Effective mass along ∇z from the ground state's density, in a monoclinic lattice with space group Pm

In the infinite continuum, H = −∇² + (∇²√ρ)/√ρ has ground state √ρ, where

ρ = 1 + 0.35 C₁ + 0.1 C₂ − 0.25 C₃ + 0.3 C₄
C₁ = cos x
C₂ = sin x
C₃ = cos z
C₄ = cos x cos y

The coordinates are the phases of the reciprocal basis vectors, in which ∇² = ∂x² + 0.5∂x∂z + 1.25∂y² + 1.5∂z². For small k along ∇z the lowest band is φ|k|². Bound φ = m/m*, which is also a mean-field condensate's superfluid fraction at this density.

Bounds are rounded outwards (lower ones down, upper ones up). Percentages come from the printed numbers.

For periodic u, the state √ρ exp(iκ(z + u)) has energy κ²J, where J = ⟨ρ|∇(z + u)|²⟩ is a mean over the cell. The best u is exact to order κ², so φ = min J/1.5. Subdividing the cell proves 0.09 ≤ ρ ≤ 1.91, so φ ≥ 0.09. By Cauchy–Schwarz, any conserved current also gives a lower bound. A uniform one gives φ ≥ 1/⟨1/ρ⟩ ≥ 0.83. At fixed z, ρ averages to 1 − 0.25 cos z, so the best u(z) gives the harmonic mean of that, φ ≤ 0.969.

Any u has a residual r = ∇·ρ∇(z + u), and correcting it would lower J by exactly ⟨r (−∇·ρ∇)⁻¹ r⟩. Replacing ρ there by its extremes puts the minimum between J − R/0.09 and J − R/1.91, where R = ⟨r (−∇²)⁻¹ r⟩. These 17 waves are needed, with −∇²f = tf:

wave | t | mean square
f₁ = cos x | 1 | 1/2
f₂ = sin x | 1 | 1/2
f₃ = sin z | 1.5 | 1/2
f₄ = sin x cos y | 2.25 | 1/4
f₅ = cos y | 1.25 | 1/2
f₆ = cos(x − z) | 2 | 1/2
f₇ = sin(x − z) | 2 | 1/2
f₈ = cos(x + z) | 3 | 1/2
f₉ = sin(x + z) | 3 | 1/2
f₁₀ = sin(x − z) cos y | 3.25 | 1/4
f₁₁ = cos 2x | 4 | 1/2
f₁₂ = sin 2x | 4 | 1/2
f₁₃ = sin(x + z) cos y | 4.25 | 1/4
f₁₄ = cos 2x cos y | 5.25 | 1/4
f₁₅ = sin 2x cos y | 5.25 | 1/4
f₁₆ = sin 2z | 6 | 1/2
f₁₇ = sin 2x cos 2y | 9 | 1/4

∇z·∇C₁ = −0.25 f₂, ∇z·∇C₂ = 0.25 f₁, ∇z·∇C₃ = −1.5 f₃ and ∇z·∇C₄ = −0.25 f₄. So u = 0 has r = 0.025 f₁ − 0.0875 f₂ + 0.375 f₃ − 0.075 f₄ and R = 0.025²×(1/2)/1 + 0.0875²×(1/2)/1 + 0.375²×(1/2)/1.5 + 0.075²×(1/4)/2.25 ≈ 0.05164, giving 0.617 ≤ φ ≤ 0.982, which gains nothing from below. Next vary u in f₁, f₂, f₃ and f₄.

−∇·(C₁∇f₁) = f₁₁
−∇·(C₂∇f₁) = f₁₂
−∇·(C₃∇f₁) = (3/8) f₆ + (5/8) f₈
−∇·(C₄∇f₁) = f₁₄
−∇·(C₁∇f₂) = f₁₂
−∇·(C₂∇f₂) = −f₁₁
−∇·(C₃∇f₂) = (3/8) f₇ + (5/8) f₉
−∇·(C₄∇f₂) = f₁₅
−∇·(C₁∇f₃) = −(5/8) f₇ + (7/8) f₉
−∇·(C₂∇f₃) = (5/8) f₆ − (7/8) f₈
−∇·(C₃∇f₃) = (3/2) f₁₆
−∇·(C₄∇f₃) = −(5/8) f₁₀ + (7/8) f₁₃
−∇·(C₁∇f₄) = (13/8) f₁₅
−∇·(C₂∇f₄) = (5/8) f₅ − (13/8) f₁₄
−∇·(C₃∇f₄) = f₁₀ + (5/4) f₁₃
−∇·(C₄∇f₄) = (1/2) f₁₂ + (9/8) f₁₇

With coefficients c₁, c₂, c₃ and c₄, J = 1.5 − 0.025 c₁ + 0.0875 c₂ − 0.375 c₃ + 0.0375 c₄ + 0.5 c₁² + 0.5 c₂² + 0.75 c₃² + 0.5625 c₄². Near its minimum, u = 0.03 f₁ − 0.09 f₂ + 0.25 f₃ − 0.03 f₄ has J ≈ 1.4484 and
r = −0.005 f₁ + 0.0025 f₂ − 0.0075 f₄ + 0.001875 f₅ − 0.0128125 f₆ + 0.04625 f₇ + 0.0265625 f₈ − 0.090625 f₉ + 0.039375 f₁₀ − 0.0195 f₁₁ + 0.033 f₁₂ − 0.075 f₁₃ − 0.013875 f₁₄ + 0.0440625 f₁₅ + 0.09375 f₁₆ + 0.010125 f₁₇.
Then R ≈ 0.00356 (its largest parts being 38% from f₉, 21% from f₁₆ and 15% from f₇), so 0.939 ≤ φ ≤ 0.965. The best u has the symmetry of ∇z·∇ρ, and all such waves up to a cutoff give:

symmetrized waves in u | J/1.5 ≤ | φ ≥ | φ ≤ | width/(1 − φ) | time
9 with t ≤ 2.25 | 0.966 | 0.942 | 0.965 | 61% | 2 ms
21 with t ≤ 4.5 | 0.9637 | 0.9548 | 0.9633 | 23% | 1 ms
50 with t ≤ 8 | 0.9627 | 0.9615 | 0.9627 | 3.2% | 12 ms
113 with t ≤ 15.25 | 0.96255 | 0.96229 | 0.96253 | 0.64% | 11 ms
250 with t ≤ 26.5 | 0.962506 | 0.962461 | 0.962503 | 0.11% | 15 ms
552 with t ≤ 46.75 | 0.9624980 | 0.9624934 | 0.9624978 | 0.012% | 74 ms

So 1.0389634 ≤ m*/m ≤ 1.0389682. Second order in ρ − 1 gives 1 − 0.05164/1.5, which is provably too high, by about 8.2% of 1 − φ. Along ∇x, φ lies in [0.9147, 0.9148], so that direction is heavier. Along ∇y, φ lies in [0.9859, 0.9860], so that direction is lighter.

Changing the modulation gives:

ρ | second order | certified φ
1 + 0.175 C₁ + 0.05 C₂ − 0.125 C₃ + 0.15 C₄ | 0.9914 | [0.9912, 0.9913]
1 + 0.1 C₂ − 0.25 C₃ + 0.3 C₄ | 0.9681 | [0.9671, 0.9672]
1 + 0.35 C₁ − 0.25 C₃ + 0.3 C₄ | 0.9658 | [0.9628, 0.9629]
1 + 0.35 C₁ + 0.1 C₂ + 0.3 C₄ | 0.9968 | [0.9965, 0.9966]
1 + 0.35 C₁ + 0.1 C₂ − 0.25 C₃ | 0.9660 | [0.9637, 0.9638]